Stability against breakup of t d K⁻ K⁻

Four point charges move in continuous three-dimensional space, with H = Σ pᵢ²/2mᵢ + Σᵢ<ⱼ qᵢqⱼ/rᵢⱼ and ħ = 1. Particles 1 to 4 are t, d, K⁻, K⁻, with charges +1, +1, −1, −1 and masses 26.58, 17.75, 4.672, 4.672 in muon masses, so that energies are in muonic hartree. Only Coulomb forces act, and nothing decays. E is the bottom of the spectrum, at zero total momentum, with identical particles symmetric in space. Labels such as 13 name groups of particles. Is there a bound state, and by how much?

All bounds are rounded outwards (lower ones down, upper ones up), with T and the required −V rounded up. Percentages come from the printed numbers and, except the first trial function's, are rounded down.

By the HVZ theorem the continuum starts at the lowest breakup into two fragments. A trial energy proves binding only against lower bounds on those. A fragment with no attraction counts as 0, and a pair with attraction −g/r and ν = 1/mᵢ + 1/mⱼ has −g²/(2ν). Triples are bounded below by a verified local energy (Barta) or by their pairs. Upper bounds come from Gaussians or from their own breakups. Rounded outwards:
13 (t K⁻), 14: g = 1, ν = 1/26.58 + 1/4.672, energy [−1.9868, −1.9867]
23 (d K⁻), 24: g = 1, ν = 1/17.75 + 1/4.672, energy [−1.8493, −1.8492]
123 (t d K⁻), 124: [−2.0868, −2.0782], at least 4.6% below its pair 13
134 (t K⁻ K⁻): [−2.0946, −2.0824], at least 4.8% below its pair 13
234 (d K⁻ K⁻): [−1.9461, −1.9352], at least 4.6% below its pair 23

The breakups, up to symmetry, are:
fragments | their charges | energy
13 + 24 | 0, 0 | [−3.8361, −3.8359]
134 + 2 | −1, +1 | [−2.0946, −2.0824]
123 + 4 | +1, −1 | [−2.0868, −2.0782]
234 + 1 | −1, +1 | [−1.9461, −1.9352]
12 + 34 | +2, −2 | 0
The lowest is 13 + 24.

A first trial function is exp(−Σ aᵢⱼrᵢⱼ²), with a₁₃ = a₁₄ = 1.9, a₂₃ = a₂₄ = 1.6 and the rest zero. Its kinetic energy is (3/2)Σaν ≈ (3/2)(2 × 1.9 × 0.2517 + 2 × 1.6 × 0.2704) ≈ 2.73. Each ⟨1/r⟩ is √(8/(πΩ)), where Ω is the pair's resistance in a network of conductances aᵢⱼ: Ω₁₂ = 0.5757, Ω₁₃ = Ω₁₄ = 0.4060, Ω₂₃ = Ω₂₄ = 0.4554, Ω₃₄ = 0.5714. The potential energy is 2.103 − 2 × 2.504 − 2 × 2.365 + 2.111 ≈ −5.52. The total, about −2.79, is 27% short of −3.8361.

Sums of such Gaussians, symmetrized and with every aᵢⱼ locally optimized as a random search adds terms, under a growing cap on their widths, give in ball arithmetic the upper bounds U. Margins are relative, and rounded down.
Gaussians | U | margin below −3.8361 | seconds
1 | −3.28 | −14.5% | 0.03
3 | −3.77 | −1.73% | 0.1
8 | −3.97 | 3.49% | 0.4
20 | −4.0344 | 5.16% | 1.2
60 | −4.0462 | 5.47% | 3.1
200 | −4.0472 | 5.50% | 16

U first passes −3.8361 with eight Gaussians. The system is bound, by at least 0.211. A separate comparison with the clamped-nuclei curve of H₂ gives E ≥ −4.377, so the binding energy is at most 0.542.

In the last trial state (⟨1/r⟩ is rounded so as to raise the energy, and ⟨r⟩ is uncertified):
pairs | qᵢqⱼ | ⟨1/r⟩ | ⟨r⟩ | ⟨r⟩ of the pair alone
12 | +1 | 1.9753 | 0.620 | –
13, 14 | −1 | 3.0583 | 0.512 | 0.377
23, 24 | −1 | 2.8878 | 0.533 | 0.406
34 | +1 | 1.8228 | 0.715 | –
Its potential energy is thus V ≤ −8.0941, and its kinetic energy is found to be T ≤ 9.5639/m₁ + 8.2082/m₂ + 7.5336/m₃ + 7.5336/m₄. For other masses the same state, best dilated, gives E ≤ −V²/(4T). That proves binding if it's below each breakup whose fragments don't have opposite charges, since a 1/r tail binds any that do. For example:
change | T | E ≤ | those breakups ≥ | verdict
m₁ × 0.8 | 4.1373 | −3.958 | −3.765 (13 + 24) | bound
m₁ × 1.25 | 3.9753 | −4.120 | −3.898 (13 + 24) | bound
m₂ × 0.8 | 4.1629 | −3.934 | −3.745 (13 + 24) | bound
m₂ × 1.25 | 3.9548 | −4.141 | −3.917 (13 + 24) | bound
m₃ × 0.8 | 4.4504 | −3.680 | −3.531 (14 + 23) | bound
m₃ × 1.25 | 3.7248 | −4.397 | −4.244 (13 + 24) | bound
m₃ and m₄ × 0.8 | 4.8535 | −3.374 | −3.183 (13 + 24) | bound
m₃ and m₄ × 1.25 | 3.4023 | −4.813 | −4.592 (13 + 24) | bound
At the original masses it's enough that −V ≥ 7.8806 > √(4 × 4.0473 × 3.8361). The repulsions add up to at most 3.799 and can only raise thresholds, so they could all be 5.6% stronger.

Suppose that only one level of the trial state's symmetry lay below ρ = −3.8361, which isn't proved. With the state's variance of 0.290 and ρ − U ≥ 0.211, Temple's inequality would give E ≥ −4.047228 − 0.290/0.211 ≥ −5.43, no better than −4.377. A further calculation, which weights the residual by the inverse kinetic energy (Lehmann and Goerisch), would give −4.04857. Without the hypothesis, this shows only that some level lies between that value and ρ.